Anticommutation bounds for the XY model on a 10-site fragment of the face-centred cubic lattice

With Pauli matrices X, Y, Z on 10 sites, H is the sum of
3XᵢXⱼ − YᵢYⱼ on i–j = 1–2, 1–3, 1–4, 2–3, 2–4, 3–4, 3–6, 3–7, 4–7, 5–6, 5–8, 5–9, 6–8, 6–9, 6–10, 7–10, 8–9, 9–10
Bound its lowest eigenvalue E₀.

Bounds, including those on the stars' eigenvalues, are rounded outwards (lower ones down, upper ones up). Percentages come from the printed bounds.

The 36 terms alone give E₀ ≥ −18×3 − 18×1 = −72. If strings P anticommute in pairs, (Σ cP)² = Σ c². Split H into such groups, and add up their minima:
  3X₁X₂ − Y₁Y₃ ≥ −√10
  −Y₁Y₂ + 3X₂X₄ ≥ −√10
  3X₁X₃ − Y₃Y₆ ≥ −√10
  3X₁X₄ − Y₄Y₇ ≥ −√10
  −Y₁Y₄ + 3X₃X₄ ≥ −√10
  3X₂X₃ − Y₃Y₄ ≥ −√10
  −Y₂Y₃ + 3X₃X₇ ≥ −√10
  −Y₂Y₄ + 3X₄X₇ ≥ −√10
  3X₃X₆ − Y₆Y₈ ≥ −√10
  −Y₃Y₇ + 3X₇X₁₀ ≥ −√10
  3X₅X₆ − Y₅Y₉ ≥ −√10
  −Y₅Y₆ + 3X₅X₉ ≥ −√10
  3X₅X₈ − Y₈Y₉ ≥ −√10
  −Y₅Y₈ + 3X₈X₉ ≥ −√10
  3X₆X₈ − Y₆Y₁₀ ≥ −√10
  3X₆X₉ − Y₉Y₁₀ ≥ −√10
  −Y₆Y₉ + 3X₉X₁₀ ≥ −√10
  3X₆X₁₀ − Y₇Y₁₀ ≥ −√10
So E₀ ≥ −18×√10 ≥ −56.921.

Or split H into stars, each with half of each of one site's bonds. Their lowest eigenvalues are at least −4.646 for {1,2,5,7,8,10}, −7.608 for {3,6} and −6.114 for {4,9}, so E₀ ≥ −55.32.

From above, take a stabilizer state with X₁X₃ = X₁X₄ = X₂X₃ = X₃X₆ = X₃X₇ = X₅X₆ = X₅X₉ = X₆X₈ = X₆X₁₀ = −1. Then X₂X₄ = X₁X₃·X₁X₄·X₂X₃ = −1, X₄X₇ = X₁X₃·X₁X₄·X₃X₇ = −1, X₇X₁₀ = X₃X₆·X₃X₇·X₆X₁₀ = −1, X₈X₉ = X₅X₆·X₅X₉·X₆X₈ = −1, X₉X₁₀ = X₅X₆·X₅X₉·X₆X₁₀ = −1, X₁X₂ = X₁X₃·X₂X₃ = +1 (frustrated), X₃X₄ = X₁X₃·X₁X₄ = +1 (frustrated), X₅X₈ = X₅X₆·X₆X₈ = +1 (frustrated) and X₆X₉ = X₅X₆·X₅X₉ = +1 (frustrated). The other 18 terms average 0, as each anticommutes with one of these (Y₁Y₂ with X₁X₃, Y₁Y₃ with X₁X₄, Y₁Y₄ with X₁X₃, Y₂Y₃ with X₁X₃, Y₂Y₄ with X₁X₄, Y₃Y₄ with X₁X₃, Y₃Y₆ with X₁X₃, Y₃Y₇ with X₁X₃, …). So E₀ ≤ −14×3 + 4×3 = −30.

Diagonalization certifies −32.03211 ≤ E₀ ≤ −32.03210. Relative to that upper bound, the groups are 78% off, the stars 73% and the stabilizer state 6.3%. A moment bound minimizes ⟨H⟩ requiring only ⟨O†O⟩ ≥ 0, for O in the span of 1 and:
  the 30 single Paulis (51 moments after symmetry): E₀ ≥ −48.001, 50% off
  the 36 terms, knowing only which anticommute (Lovász): E₀ ≥ −56.921, 78% off
  the terms, with their true products (162 moments): E₀ ≥ −34.005, 6.2% off
  + all strings on a site or bond (621 moments, 0.2 s): E₀ ≥ −32.442, 1.3% off
  + products of touching terms (1213 moments, 2 s): E₀ ≥ −32.057, 0.078% off
  + products of any two terms (3336 moments, 110 s): E₀ ≥ −32.0322, <0.001% off

Uncertified means of each type of term:
term | Lovász | last relaxation | a ground state
XX | −0.949 | −0.500 | −0.500
YY | 0.316 | 0.281 | 0.281